Temple's bound by hand for the lowest S level of charges −1, −2, +4 with masses 8, 1, 20

Particles 1, 2 and 3 have charges −1, −2, +4 and masses 8, 1, 20, and move in continuous space. With ħ = 1,
H = p₁²/16 + p₂²/2 + p₃²/40 − 4/r₁ − 8/r₂ + 2/r₁₂,
where r₁ and r₂ are measured from particle 3 and p₃ = −p₁ − p₂.
The S sector has L = 0 and even parity. Its continuum starts at E∞ = −320/7, the 1s energy of the pair (1, 3), whose reduced mass is 40/7. Enclose its lowest level E₁ with a single exponential, relative to the binding energy B = E∞ − E₁.

Bounds are rounded outwards (lower ones down, upper ones up). Gaps and the final percentages come from the printed numbers.

Removing the recoil. Particle 3's kinetic energy and a share of particle 1's attraction form a hydrogenic problem, so p₃²/40 − 1.14/r₁ ≥ −20 × 1.14²/2. That leaves an atom with a fixed centre:
H ≥ H′ = p₁²/16 + p₂²/2 − 2.86/r₁ − 8/r₂ + 2/r₁₂ − 12.996

The next level. Removing the positive term 2/r₁₂ lowers the first levels to −77.7144 (1s1s), −53.7144 (1s2s), −53.1756 (2s1s) and −49.2699… (1s3s). On 1s1s, 1s2s and 2s1s, r₁₂ has the matrix D ≈ [0.2014, −0.06712, −0.01180; −0.06712, 0.7537, −0.002038; −0.01180, −0.002038, 0.3269], and by Cauchy–Schwarz 1/r₁₂ is at least the operator that is D⁻¹ on them and 0 elsewhere (Bazley's projection). Adding 2D⁻¹ to their energies gives [−67.4571, 0.9145, 0.3760; 0.9145, −50.9793, 0.0501; 0.3760, 0.0501, −47.0436], with eigenvalues −67.51, −50.93 and −47.04. 1s3s and the higher states stay put, so, rounding down, E₂ ≥ −51. With no level in between, (H − E₁)(H + 51) ≥ 0, which is Temple's E₁ ≥ ⟨H⟩ − σ²/(−51 − ⟨H⟩) for a state with ⟨H⟩ < −51 and variance σ².

An uncorrelated function. Take φ = exp(−22.9r₁ − 6.5r₂), with θᵢ the angle at particle i:
Hφ/φ ≈ −68.067 + 0.0075/r₁ − 1.175/r₂ + 2/r₁₂ − 7.4425 cos θ₃.
Here ⟨1/r₁⟩ = 22.9, ⟨1/r₂⟩ = 6.5, ⟨1/r₁₂⟩ ≈ 5.935 and ⟨cos θ₃⟩ = 0, so ⟨H⟩ ≈ −68.067 + 0.172 − 7.638 + 11.870 = −63.663, which rounds up to −63.66. Also ⟨1/r₁₂²⟩ ≈ 63.89, ⟨1/r₁²⟩ = 1048.82, ⟨1/(r₁r₁₂)⟩ ≈ 141.6, ⟨1/r₂²⟩ = 84.5, ⟨1/(r₂r₁₂)⟩ ≈ 58.54, ⟨cos² θ₃⟩ = 1/3 and ⟨cos θ₃/r₁₂⟩ ≈ 0.8719. The covariances of 1/r₁, 1/r₂, 1/r₁₂ and cos θ₃ are
[524.4, 0, 5.689, 0; 0, 42.25, 19.96, 0; 5.689, 19.96, 28.67, 0.8719; 0, 0, 0.8719, 0.3333].
Weighted by the coefficients in Hφ/φ, the diagonal gives 0.03 + 58.3 + 114.7 + 18.5 and the cross terms −119.6, so σ² ≈ 71.9. Subtracting 71.9/12.66 gives −69.34 ≤ E₁ ≤ −63.66.

A correlated function. Take φ = exp(−22.9r₁ − 7r₂ + 0.85r₁₂):
Hφ/φ ≈ −72.017 + 0.0075/r₁ − 0.65/r₂ + 1.04375/r₁₂ + 2.433 cos θ₁ + 5.95 cos θ₂ − 8.015 cos θ₃.
Here ⟨1/r₁⟩ ≈ 22.66, ⟨1/r₂⟩ ≈ 6.219, ⟨1/r₁₂⟩ ≈ 5.586, ⟨cos θ₁⟩ ≈ 0.2810, ⟨cos θ₂⟩ ≈ 0.9194 and ⟨cos θ₃⟩ ≈ −0.03413, so ⟨H⟩ ≈ −72.017 + 0.170 − 4.042 + 5.830 + 0.684 + 5.470 + 0.274 = −63.631, which rounds up to −63.63. The covariances of 1/r₁, 1/r₂, 1/r₁₂, cos θ₁, cos θ₂ and cos θ₃ are
[516.9, −0.6830, 5.625, −1.986, 0.8036, 0.2412; −0.6830, 39.70, 18.40, 0.8036, −0.6066, 0.02251; 5.625, 18.40, 24.91, −0.1375, −0.4497, 0.8036; −1.986, 0.8036, −0.1375, 0.3093, −0.01964, −0.2838; 0.8036, −0.6066, −0.4497, −0.01964, 0.03457, −0.02649; 0.2412, 0.02251, 0.8036, −0.2838, −0.02649, 0.3311].
Weighted by the coefficients in Hφ/φ, the diagonal gives 0.03 + 16.77 + 27.14 + 1.83 + 1.22 + 21.27 and the cross terms −29.22, so σ² ≈ 39.04. Subtracting 39.04/12.63 gives −66.73 ≤ E₁ ≤ −63.63.

For scale, a separate calculation with 126 Hylleraas terms gives −63.89957 ≤ E₁ ≤ −63.89890, whose upper end gives B ≈ 18.2. These are several choices of exp(−αr₁ − βr₂ + γr₁₂), some tuned on a coarse grid:
choice | α, β, γ | E₁ ≤ | σ² | E₁ ≥ | gap/B
hydrogenic | 160/7, 7.6190…, 0 | −62.61 | 134 | −74.2 | 0.64
tuned for ⟨H⟩ at γ = 0 | 22.4, 6, 0 | −63.75 | 79.6 | −70.00 | 0.34
tuned for Temple at γ = 0 | 22.9, 6.5, 0 | −63.66 | 71.9 | −69.34 | 0.31
tuned for ⟨H⟩ | 22.4, 6, −0.1 | −63.757 | 85.8 | −70.49 | 0.37
tuned for Temple | 22.9, 7, 0.85 | −63.63 | 39.04 | −66.73 | 0.17
exact cusps | 160/7, 7.6190…, 16/9 | −63.25 | 66.8 | −68.71 | 0.30

One more term, ψ = (1 + t f) exp(−22.9r₁ − 7r₂ + 0.85r₁₂), with t chosen for the lower bound:
f | t | E₁ ≤ | σ² | E₁ ≥ | gap/B
r₁₂² | −1.1 | −63.45 | 35.7 | −66.32 | 0.16
r₁r₂ cos θ₃ | 5.3 | −63.846 | 17.8 | −65.24 | 0.077
(r₁ − r₂)² | 0.6 | −63.63 | 37.0 | −66.56 | 0.16
r₂² | 2 | −63.316 | 37.5 | −66.37 | 0.17
The table leaves out f = r₁₂, r₁r₂, r₁, r₂ and (r₁₂ − r₂), each of which removes under 3% of the lower bound's error. For f = r₁r₂ cos θ₃, in Lehmann's form, E₁ ≥ −51 + ‖(H + 51)ψ‖²/⟨ψ|H + 51|ψ⟩ ≈ −51 − (198.6 − 6.054t + 0.5592t²)/(12.63 + 0.07442t − 0.008031t²), which at t = 5.3 is at least −65.24.

Measured from −63.89890, that function's upper bound is 0.29% of B higher and its lower bound 7.4% lower, against 76% without repulsion. Bazley's small matrix itself gives E₁ ≥ −67.6, which is 20% lower.